Weighted clusters for the spin-1/2 Heisenberg model on a bond-depleted diamond lattice, J = (−0.4, 1)

Spins 1/2 sit on an infinite diamond lattice with 1/4 of its bonds removed. Its 3D cell has eight sites (A1 to A4, B1 to B4), and B2(0,0,−1) is B2 shifted by (0,0,−1) cells. Each cell's twelve bonds form two symmetry classes:
class 1, J₁ = −0.4: A1–B1, A1–B2, A2–B3, A2–B4, A3–B1, A3–B2(0,0,−1), A4–B3, A4–B4(0,0,−1) (making chains)
class 2, J₂ = 1: A1–A2, A1–A4(0,1,0), A2–A3(1,0,1), A3–A4(−1,1,0) (making chains)
H = Σ J Sᵢ·Sⱼ counts each bond once, with ħ = 1. Bound the ground-state energy per site, e.

Bounds are rounded outwards (lower ones down, upper ones up). Unless stated otherwise, gaps and percentages come from the printed numbers.

Let c₁, c₂ be the means of ⟨S·S⟩ over each class. Then e = −0.4 c₁ + 0.5 c₂. Adding angular momenta shows −c₁ ≥ −1/4 on a bond and 2c₂ ≥ −1 on a two-arm star (A1, A2, A4(0,1,0)). Multiplying by 0.4 and 0.25 and summing gives e ≥ −0.3500.

Any state bounds e from above. These repeat a unit along the given cell vectors, perhaps with commuting or disjoint gates on top, so that interval arithmetic can evaluate them on the infinite lattice.
optimized unit | repeated by | e ≤
eight unentangled spins | (1,0,0) (0,1,0) (0,0,1) | −0.225 + 10⁻⁶
eight spins with 12 commuting gates exp(−iθSᶻSᶻ), one a bond, in local axes | (1,0,0) (0,1,0) (0,0,1) | −0.2808
one 16-site cluster | (1,0,0) (0,1,1) (0,1,−1) | −0.2793
one 16-site cluster joined by one 4-site gate | (1,0,0) (0,1,1) (0,1,−1) | −0.2862

For Anderson's cluster bound, spread one cell's total couplings, −3.2 for c₁ and 4 for c₂, over the matching terms in a cluster, to make an operator W. Averaged over its symmetry copies, ⟨W⟩ = 8e in the ground state, so e ≥ λ/8 for its lowest eigenvalue λ. The weights can be tuned, and other terms added with weights that cancel over equivalent places, since neither changes that average. These are five of 46 clusters tried with tuned weights, each the best trade-off of bound and simplicity in its size range, except V, picked as a weaker contrast:
I, A1 with two of its four neighbours and two further sites: A1, A2, A4(0,1,0), B3, B3(0,1,0)
II, a class-2 bond with four of its six neighbours and two further sites: A1, A2, A4(0,1,0), A3(1,0,1), B1, B4, A3(1,0,0), A4(0,1,1)
III, A1 with its four neighbours and six further sites: A1, A2, A4(0,1,0), B1, B2, A3, A3(0,0,1), A3(1,0,0), A3(1,0,1), A2(0,0,−1), A4(0,1,1)
IV, A1 with its four neighbours and eight further sites: A1, A2, A4(0,1,0), B1, B2, A3, A3(0,0,1), A3(1,0,0), A3(1,0,1), B3, B3(0,1,0), A2(0,0,−1), A4(0,1,1)
V, B1 with its two neighbours and ten further sites: B1, A1, A3, A2, A2(−1,0,−1), A4(0,1,0), A4(−1,1,0), B2, B2(0,0,−1), A1(−1,0,0), A3(1,0,0), A1(0,0,−1), A3(0,0,1)

The table has certified lower bounds on e, with the number of free weights in brackets. The gap is from a row's best bound to the best trial state's energy, relative to that energy's magnitude, 0.2862.
cluster | sites | bonds by class | equal weights | tuned weights | added pair terms | added four-site terms | gap | seconds
I | 5 | 2+2 | −0.3274 | none free | none free | none free | 14% | <0.1
II | 8 | 2+5 | −0.3294 | −0.3104 (2) | −0.3099 (4) | −0.3099 (10) | 8.3% | 0.2
III | 11 | 4+6 | −0.3240 | −0.3027 (3) | −0.3017 (9) | −0.3015 (28) | 5.3% | 1
IV | 13 | 6+6 | −0.3200 | −0.3009 (4) | −0.2995 (16) | not run | 4.6% | 3
V | 13 | 6+6 | −0.3343 | −0.3110 (4) | −0.3003 (15) | not run | 4.9% | 2
On IV, tuned weights close 57% of the gap from −0.3200 and added pair terms 4.1%.

Number the sites of IV from 1 to 13. Each row's terms share its weight evenly.
for | terms | equal weight | mean in a ground state of that W | tuned weight
c₁ | 1–4, 1–5 | −16/15 | 0.225 | −2.1
c₁ | 2–10, 3–11 | −16/15 | 0.218 | −1
c₁ | 4–6, 5–7 | −16/15 | 0.248 | −0.1
c₂ | 1–2, 1–3 | 4/3 | −0.420 | 2.5
c₂ | 2–9, 3–8 | 4/3 | −0.314 | 1.2
c₂ | 8–12, 9–13 | 4/3 | −0.633 | 0.3
Equal weights let c₂ be −0.633 on 8–12 but −0.314 on the equivalent 2–9. Tuning gives these two terms the weights 0.15 and 0.60, and both means become −0.426 in a mixture of the tuned W's lowest states. For total Sᶻ = 1/2, 3/2, 5/2, 7/2, 9/2, W's lowest levels are −2.4067, −2.3904, −2.3339, −2.2208, −2.0274, and no other sector goes below the least of them. With these rounded weights, interval Cholesky factorization proves W ≥ −2.4067, so e ≥ −0.3009.

That optimum still tells apart operators that the lattice makes equivalent. Added terms equalize the sets (a), (b) and (c) in turn, each the best of up to four tried, using four of the twelve further free weights.
set | added terms | mean just before its turn | weight
(a) | S·S on 2–7, 3–6 | −0.170 | 0.05
(a) | S·S on 6–12, 7–13 | −0.297 | −0.05
(b) | S·S on 2–4, 3–5 | −0.270 | 0.15
(b) | S·S on 8–11, 9–10 | −0.305 | −0.15
(c) | S·S on 2–12, 3–13 | 0.184 | 0.08
(c) | S·S on 6–7 | 0.216 | 0.03
(c) | S·S on 8–9 | 0.180 | −0.11
The six earlier weights are now −1.53, −1.47, −0.2, 2.41, 1.3, 0.29. With this rounding, W ≥ −2.3984, so e ≥ −0.2998, a gain of 0.0011. With unrounded weights, the three steps bring 52%, 36% and 12% of the gain. The table's −0.2995 comes from a separate certificate, with all 16 free weights tuned to seven decimals.

The best lower bound is the table's entry for IV with added pair terms, whose certificate isn't printed. So −0.2995 ≤ e ≤ −0.2862, which is 0.0612 to 0.0745 below the unentangled state's −0.225. Quantum Monte Carlo on 1728 sites at temperature 1/40 gives an uncertified −0.2884 ± 0.0001, 83% of the way from the lower bound to the upper.
uncertified mean | optimum of cluster IV | best trial state | difference × coefficient in e
c₁ | 0.2188 | 0.1993 | 0.0078
c₂ | −0.4238 | −0.4131 | 0.0054
The last column adds up to 0.0132, which differs from cluster IV's gap of 0.0133 owing to rounding.

Retuning cluster IV, without added terms, at other values of J₁ gives these bounds, beside its uncertified means:
J₁ | e ≥ | c₁ | c₂
−1 | −0.4399 | 0.24 | −0.40
−0.8 | −0.3925 | 0.24 | −0.41
−0.6 | −0.3460 | 0.23 | −0.42
−0.2 | −0.2589 | 0.19 | −0.44
0 | −0.2282 | 0.02 | −0.46
0.4 | −0.3338 | −0.35 | −0.39
Used as a trial state at another J₁, the original ground state has energy e + (c₁)(J₁ + 0.4), which can't be below that row's bound. Since e ≤ −0.2862, J₁ = 0 gives c₁ ≥ (−0.2282 + 0.2862)/0.4 ≥ 0.145.